Contact forces on a line: energy bounds for ABCD with masses 2 : 2 : 1 : 2

Particles on a continuous line, at zero total momentum, have H = Σpᵢ²/2mᵢ − Σgᵢⱼ δ(xᵢ − xⱼ), with ħ = 1, masses m_A = 2, m_B = 2, m_C = 1 and m_D = 2, and couplings g_AB = 4, g_AC = 2, g_AD = 1, g_BC = 1, g_BD = 1 and g_CD = 1. Bound the bottom E of the spectrum of ABCD, and test its stability.

Bounds given as decimals are rounded outwards (lower ones down, upper ones up), and decimal values of ε down. Percentages come from the printed numbers.

Pairs. If the kinetic energy is shared out as Σaᵢⱼpᵢⱼ², with pᵢⱼ conjugate to xᵢ − xⱼ, each attractive pair contributes at least −g²/4a. With μ the reduced mass, the naive a = 1/(6μ) drops the pairs' overall motion, and Hall and Post's a = (mᵢ + mⱼ)/(2μΣm) does not. Their optimized version also mixes spectators' momenta into each pᵢⱼ (particles are numbered alphabetically). Percentages are gaps to the best upper bound, relative to its size.
The attractive pairs AB, AC, AD, BC, BD and CD get a = (1/6, 1/4, 1/6, 1/4, 1/6, 1/4) and E ≥ −24 − 4 − 3/2 − 1 − 3/2 − 1 = −33 (130%), or a = (2/7, 9/28, 2/7, 9/28, 2/7, 9/28) and E ≥ −14 − 28/9 − 7/8 − 7/9 − 7/8 − 7/9 = −245/12 (42%). With p₁₂ = (p₁ − p₂)/2 + (2/43)p₃ + (1/86)p₄, p₁₃ = (p₁ − p₃)/2 + (31/88)p₂ + (21/88)p₄, p₁₄ = (p₁ − p₄)/2 + (23/74)p₂ + (7/37)p₃, p₂₃ = (p₂ − p₃)/2 + (89/272)p₁ + (31/136)p₄, p₂₄ = (p₂ − p₄)/2 + (17/56)p₁ + (19/112)p₃ and p₃₄ = (p₃ − p₄)/2 − (7/116)p₁ − (2/29)p₂, the shares can be a = (0.4707, 0.4137, 0.1911, 0.2083, 0.1859, 0.2391), rounded down, and E ≥ −15.82 (10%).

Orderings. Cut space into the orderings of the particles, and split each contact's g into shares y and y′ for the two orderings that meet there. In one ordering, give the particles numbers u that step up by y from left to right. Completing the squares |∂ᵢΨ + 2mᵢuᵢΨ|², with Σmu shifted to 0, absorbs those shares and leaves the energy ε = −2[Σmu² − (Σmu)²/Σm], so E ≥ min ε. One choice is y = g/2. Another is Barta's, 2mᵢuᵢ = −∂ᵢ ln ψ for ψ = exp(−Σκᵢⱼ|xᵢ − xⱼ|) with κ = μg, and then ε is ψ's local energy. Mirror images are counted together.
Here κ = 4 (AB), 4/3 (AC), 1 (AD), 2/3 (BC), 1 (BD) and 2/3 (CD).
ordering | ε for y = g/2 | 2mu from ψ | its ε
ABCD | −139/7 | −19/3, 7/3, 4/3, 8/3 | −253/18
ABDC | −125/7 | −19/3, 7/3, 4/3, 8/3 | −277/18
ACBD | −61/7 | −19/3, 0, 11/3, 8/3 | −91/6
ACDB | −61/7 | −19/3, 0, 2/3, 17/3 | −109/6
ADBC | −26/7 | −19/3, −2/3, 13/3, 8/3 | −331/18
ADCB | −34/7 | −19/3, −2/3, 4/3, 17/3 | −343/18
BACD | −27 | −17/3, 5/3, 4/3, 8/3 | −205/18
BADC | −125/7 | −17/3, 5/3, 4/3, 8/3 | −229/18
BCAD | −66/7 | −17/3, −4/3, 13/3, 8/3 | −277/18
BDAC | −41/7 | −17/3, −2/3, 11/3, 8/3 | −271/18
CABD | −173/7 | −8/3, −11/3, 11/3, 8/3 | −217/18
CBAD | −146/7 | −8/3, −13/3, 13/3, 8/3 | −265/18
Halving is limited by BACD, where u = (0, 2, 3, 7/2) and E ≥ −2[83/2 − 14²/7] = −27 (88%). Barta's choice is limited by ADCB, and gives E ≥ −343/18 (33%).

Best shares. Maximizing min ε, with y + y′ ≥ g at each contact, is a convex problem, whose solution is rounded here. The last column compares its multipliers with the orderings' probabilities in the best one-term trial state, each rounded so that they add up to 1.
ordering | y | ε | probability
ABCD | 2.069, 0.183, 0.126 | −14.40 | 0.087 / 0.093
ABDC | 2.04, −0.098, 0.874 | −14.39 | 0.107 / 0.103
ACBD | 1.522, 0.817, −0.034 | −14.39 | 0.063 / 0.061
ACDB | 1.392, 0.234, 1.034 | −14.39 | 0.039 / 0.032
ADBC | 1.217, 1.098, 0.325 | −14.40 | 0.072 / 0.064
ADCB | 1.164, 0.766, 0.675 | −14.41 | 0.036 / 0.030
BACD | 1.931, 0.417, 0.058 | −14.39 | 0.088 / 0.099
BADC | 1.96, −0.025, 0.942 | −14.39 | 0.108 / 0.110
BCAD | 0.737, 1.583, −0.164 | −14.39 | 0.063 / 0.062
BDAC | 1.16, 1.025, 0.608 | −14.39 | 0.076 / 0.073
CABD | 0.478, 1.944, −0.16 | −14.40 | 0.131 / 0.141
CBAD | 0.263, 2.056, −0.217 | −14.39 | 0.130 / 0.132
So E ≥ −14.41, and with six decimals in y, E ≥ −14.390 (0.30%, 0.09 s).

Upper bounds. The state exp(−Σ c × gap between neighbours) is continuous if each rate c depends only on the two groups that the gap separates, and an ordering then has weight Π1/c, as does its mirror image.
Barta's ψ has c = 19/3 (A|BCD), 17/3 (B|ACD), 8/3 (C|ABD), 8/3 (D|ABC), 4 (AB|CD), 19/3 (AC|BD) and 7 (AD|BC), and the weighted mean of its ε gives E ≤ −14.25. Rates (6.2, 5.8, 2.7, 3, 4.3, 6.5, 6.9) give −14.316, and a sum of six such terms gives −14.347 (9.0 s).

Result. The same method bounds the fragments, whose energies are the break-up thresholds. For the whole cluster, −14.390 ≤ E ≤ −14.347. The thresholds obey E(ABC) ≥ −10.912, E(ABD) ≥ −10.059, E(CD) + E(AB) ≥ −8.334 and E(ACD) ≥ −2.782, and the rest are no lower than the last, so ABCD is stable by at least 3.4.